How a Zeeman field on C3 polarizes the rest of thiophenolate

Thiophenolate, C₆H₅S⁻, is the planar ring C(S)–CH–CH–CH–CH–CH, numbered 1 to 6 in that order, with S7 on C1. The ring atoms lie on a circle in the yz plane, with z pointing from its centre to C1 and numbers increasing from +z towards +y, and outside bonds are radial. Its bonds, and their symmetric copies, are C1–C2 = 1.43, C2–C3 = 1.39, C3–C4 = 1.40, C1–S7 = 1.74 and C–H = 1.09 Å. Ĥ is the Coulomb Hamiltonian of 8 π electrons (50 more are frozen) in 7 orbitals: π₁² π₂² π₃² π₄² of Hartree–Fock (RHF) in cc-pVDZ, and the 3 virtual π combinations closest to the STO-3G space. Its rounded integrals define a finite-basis problem, not the continuum one. Energies are in Eh, with totals counted from E(RHF) = −627.683 Eh. The Fock levels are π₁ −0.343, π₂ −0.203 (28% on C1), π₃ −0.184 (26% each on C3 and C5), π₄ −0.071 (63% on S7), π₅ 0.402 (26% each on C2 and C6), π₆ 0.406 (36% on C1) and π₇ 0.623 (20% on C1). Percentages are uncertified weights of orbitals on atoms and, below, of vectors in excitations i → a of the RHF determinant (only the largest are listed).

ψ is the lowest of 260 ¹A₁ states (in C₂v), with energy E₀. Let O_b be the π spin S_z on atom b, in Löwdin-orthogonalized projections of the valence STO-3G functions. Adding −εO_a to Ĥ, where a is C3, changes ⟨O_b⟩ by εR_b to first order. Bound R_b, first when b is S7. Bounds are rounded outwards. Widths are taken from the printed bounds; other table entries, intermediate steps and diagnostics use unrounded values.

As an exception, the self-response's ratio to the uncoupled one comes from the printed numbers. Its range is rounded outwards.

R_b = 2⟨f|K⁻¹|g⟩, where K = Ĥ − E₀, and f and g are O_aψ and O_bψ, both triplets. An untimed diagonalization, then verified, supplies ψ and the gap in K ⪰ Δ for each symmetry in which f has a part:
symmetry | states | lowest state | Δ | f consists of | ‖f‖ | ‖g‖ | ⟨f, g⟩
³A₁ | 290 | 50% π₄ → π₆ | 0.190 | 48% π₃ → π₅ and 20% π₁ → π₇ | 0.2913 | 0.1999 | 0.0012
³B₂ | 298 | 67% π₄ → π₅ | 0.228 | 33% π₁ → π₅ and 31% π₃ → π₇ | 0.2673 | 0 | 0

For any x and y, with residuals r = f − Kx and s = g − Ky, J = ⟨f, y⟩ + ⟨x, s⟩ is off by ⟨r|K⁻¹|s⟩. As ‖2K⁻¹ − 1/Δ‖ ≤ 1/Δ, R_b lies in 2J + (⟨r, s⟩ ± ‖r‖‖s‖)/Δ, summed over symmetries (Barnsley–Robinson). With x = y = 0 this is (0.001176 ± 0.2913×0.1999)/0.190 ≈ [−0.31, 0.32]. Taking x = f/ω, with f's mean excitation energy ω = 0.277 and 0.332, and y likewise, gives 0.0190 + (0.001708 ± 0.1373×0.05617)/0.190 ≈ [−0.013, 0.069]. Later rows make J stationary in larger spaces: the span of O_cψ over all atoms c, or excitations of the determinant. Widths are relative to the uncertified R_b = 0.0359.
x and y | dimension | ms | 2J | centre shift | ± | R_b | relative width | R_a
x = y = 0 | 0 | 3 | 0 | 0.006 | 0.306 | [−0.31, 0.32] | 1750% | [0.00, 1.53]
x ∝ f, y ∝ g | 2 | 3 | 0.019 | 0.009 | 0.0406 | [−0.013, 0.069] | 228% | [1.04, 1.29]
span of all O_cψ | 6 | 3 | 0.0252 | 0.0127 | 0.0346 | [0.003, 0.073] | 195% | [1.06, 1.30]
singles | 12 | 4 | 0.026 | 0.021 | 0.231 | [−0.19, 0.28] | 1310% | [0.86, 1.95]
up to doubles | 96 | 5 | 0.021 | 0.029 | 0.205 | [−0.16, 0.26] | 1170% | [0.94, 1.89]
up to triples | 312 | 6 | 0.0358 | 0.0009 | 0.0149 | [0.021, 0.052] | 86% | [1.134, 1.213]
up to quadruples | 510 | 9 | 0.0355 | 0.0021 | 0.0078 | [0.029, 0.046] | 47% | [1.140, 1.178]
up to quintuples | 582 | 10 | 0.035931 | −0.0000099 | 0.0000112 | [0.035909, 0.035933] | 0.067% | [1.144440, 1.144478]

Pooling the symmetries, with one gap and total norms, would make the doubles' interval 1.2 times as wide. The 6 vectors made from the correlated ψ give an interval 6.0 times narrower than the 96 excitations of the determinant.

For all atoms, beside the uncertified sum over uncoupled RHF orbitals:
b | bonds from C3 | ⟨f, g⟩ | uncoupled | x ∝ f, y ∝ g | span of all O_cψ | up to quintuples | first of all the trial spaces to fix the sign
C3 | 0 | 0.1563 | 0.360 | [1.04, 1.29] | [1.06, 1.30] | [1.144440, 1.144478] | x ∝ f, y ∝ g
C2 | 1 | −0.0853 | −0.164 | [−0.82, −0.56] | [−0.83, −0.58] | [−0.677574, −0.677520] | x ∝ f, y ∝ g
C4 | 1 | −0.0744 | −0.136 | [−0.73, −0.48] | [−0.74, −0.50] | [−0.593673, −0.593613] | x ∝ f, y ∝ g
C1 | 2 | 0.0123 | 0.003 | [0.10, 0.32] | [0.13, 0.35] | [0.218622, 0.218721] | x ∝ f, y ∝ g
C5 | 2 | 0.0134 | 0.004 | [0.13, 0.39] | [0.15, 0.39] | [0.247029, 0.247067] | x ∝ f, y ∝ g
C6 | 3 | −0.0236 | −0.064 | [−0.51, −0.24] | [−0.53, −0.27] | [−0.374936, −0.374883] | x ∝ f, y ∝ g
S7 | 3 | 0.0012 | −0.003 | [−0.013, 0.069] | [0.003, 0.073] | [0.035909, 0.035933] | span of all O_cψ

Alternation of the sign with the number of bonds provably fails at S7. The uncoupled estimate has the wrong sign at S7. By the best bounds on R_a, the self-response is 3.17 to 3.18 times the uncoupled one.